Classical spins with Kitaev and off-diagonal terms on the fcc lattice, with J₁, K₁ and Γ₁

The infinite fcc lattice consists of the integer points (x, y, z) with x + y + z even, with metric R² = x² + y² + z². Each site has a classical unit vector S in three dimensions, and each pair of class 1 has the energy J₁ S·S′ + K₁ S_γS′_γ − Γ₁ n_αn_β(S_αS′_β + S_βS′_α). For the separation (x, y, z) from S to S′, n is the shortest integer vector along it, γ is the axis on which n vanishes, and α, β are the axes on which n is not zero.

class | R² | example | pairs per site
1 | 2 | (0,0,0) to (1,1,0) | 6

Bound the ground-state energy per site, E₀, for (J₁, K₁, Γ₁) = (−1, 2, 3), (2, −1, −3), (5, 6, 3) and (−2, 4, −1).

Lower bounds given as decimals are rounded down. Gaps come from the printed bounds.

The Luttinger–Tisza method relaxes |S| = 1 on every site to ⟨|S|²⟩ = 1 on average. The energy is then a quadratic form in Fourier modes, so E₀ ≥ min λ(k), where λ is the lowest eigenvalue of Λ = ½ Σ M e^(ik·r), summed over the separations r, with M the matrix of a bond S·MS′. Here k·r = ux + vy + wz. The nonzero upper entries are
Λ(x,x) = 2J₁(cos u cos v + cos u cos w + cos v cos w) + 2K₁ cos v cos w
Λ(x,y) = 2Γ₁ sin u sin v
Λ(x,z) = 2Γ₁ sin u sin w
Λ(y,y) = 2J₁(cos u cos v + cos u cos w + cos v cos w) + 2K₁ cos u cos w
Λ(y,z) = 2Γ₁ sin v sin w
Λ(z,z) = 2J₁(cos u cos v + cos u cos w + cos v cos w) + 2K₁ cos u cos v

Symmetric points of the zone, with some exact eigenvalues, are:
k₁ = (0°, 0°, 0°): 6J₁ + 2K₁ (×3)
k₂ = (180°, 0°, 0°): −2J₁ − 2K₁ (×2), 2K₁ − 2J₁
k₃ = (180°, 90°, 0°): −2J₁ − 2K₁, −2J₁ (×2)
k₄ = (90°, 90°, 90°): −2Γ₁ (×2), 4Γ₁

For (−1, 2, 3), the largest singular value of M is 4 in class 1, so term by term E₀ ≥ −6·4 = −24.
In floating point, λ = −2, −2, −2, −6 at the symmetric points. The least found is −6, at k₄. A grid of N steps along each reciprocal period misses at most B(2π/N)²/8, where B sums bounds on Λ's second derivatives in those phases. With B = 27, the grids N = 8, 64, 512 (refined only where needed, in interval arithmetic) each have the least λ = −6, and so prove E₀ ≥ −8.1, −6.033, −6.0006, in 8 s.
Collinear spins with periods (1,0,1), (0,1,1), (1,1,−2), pointing along [1,−1,0] at (0,0,0); [−1,1,0] at (2,0,0), have energies per site, coupling by coupling, of (0, 0, −6) and E = −6. So −6.0006 ≤ E₀ ≤ −6. Relative to the size of the upper bound, the gaps were 300% (terms) and 0.010% (Luttinger–Tisza, all from the grid and rounding).

For (2, −1, −3), the largest singular value of M is 5 in class 1, so term by term E₀ ≥ −6·5 = −30.
Here λ = 10, −6, −4, −12 at the symmetric points. The least found is −12, at k₄. With B = 33, the grids N = 8, 64, 8192 each have the least λ = −12, and so prove E₀ ≥ −14.6, −12.040, −12.0001, in 0.3 s.
Collinear spins with periods (1,0,1), (0,1,1), (1,1,−2), pointing along [1,1,−1] at (0,0,0); [−1,−1,1] at (2,0,0), have energies (0, 0, −12) and E = −12. So −12.0001 ≤ E₀ ≤ −12. The gaps were 150% (terms) and 0.00083% (Luttinger–Tisza, all from the grid and rounding).

For (5, 6, 3), the largest singular value of M is 11 in class 1, so term by term E₀ ≥ −6·11 = −66.
Here λ = 42, −22, −22, −6 at the symmetric points. The least found is −22, at k₂ and k₃. With B = 81, the grids N = 8, 64, 512 each have the least λ = −22, and so prove E₀ ≥ −28.3, −22.098, −22.0016, in 6 s.
Collinear spins with periods (1,0,1), (1,0,−1), (0,2,0), pointing along [0,0,−1] at (0,0,0); [0,0,1] at (1,1,0), have energies (−10, −12, 0) and E = −22. So −22.0016 ≤ E₀ ≤ −22. The gaps were 200% (terms) and 0.0073% (Luttinger–Tisza, all from the grid and rounding).

For (−2, 4, −1), the largest singular value of M is 3 in class 1, so term by term E₀ ≥ −6·3 = −18.
Here λ = −4, −4, −4, −4 at the symmetric points. The least found is −4, at k₁, k₂, k₃ and k₄. With B = 24, the grids N = 8, 64, 128 each have the least λ = −4, and so prove E₀ ≥ −5.9, −4.029, −4.0073, in 5 s.
Parallel spins along (−1,0,0) have energies (−12, 8, 0) and E = −4. So −4.0073 ≤ E₀ ≤ −4. The gaps were 350% (terms) and 0.18% (Luttinger–Tisza, all from the grid and rounding).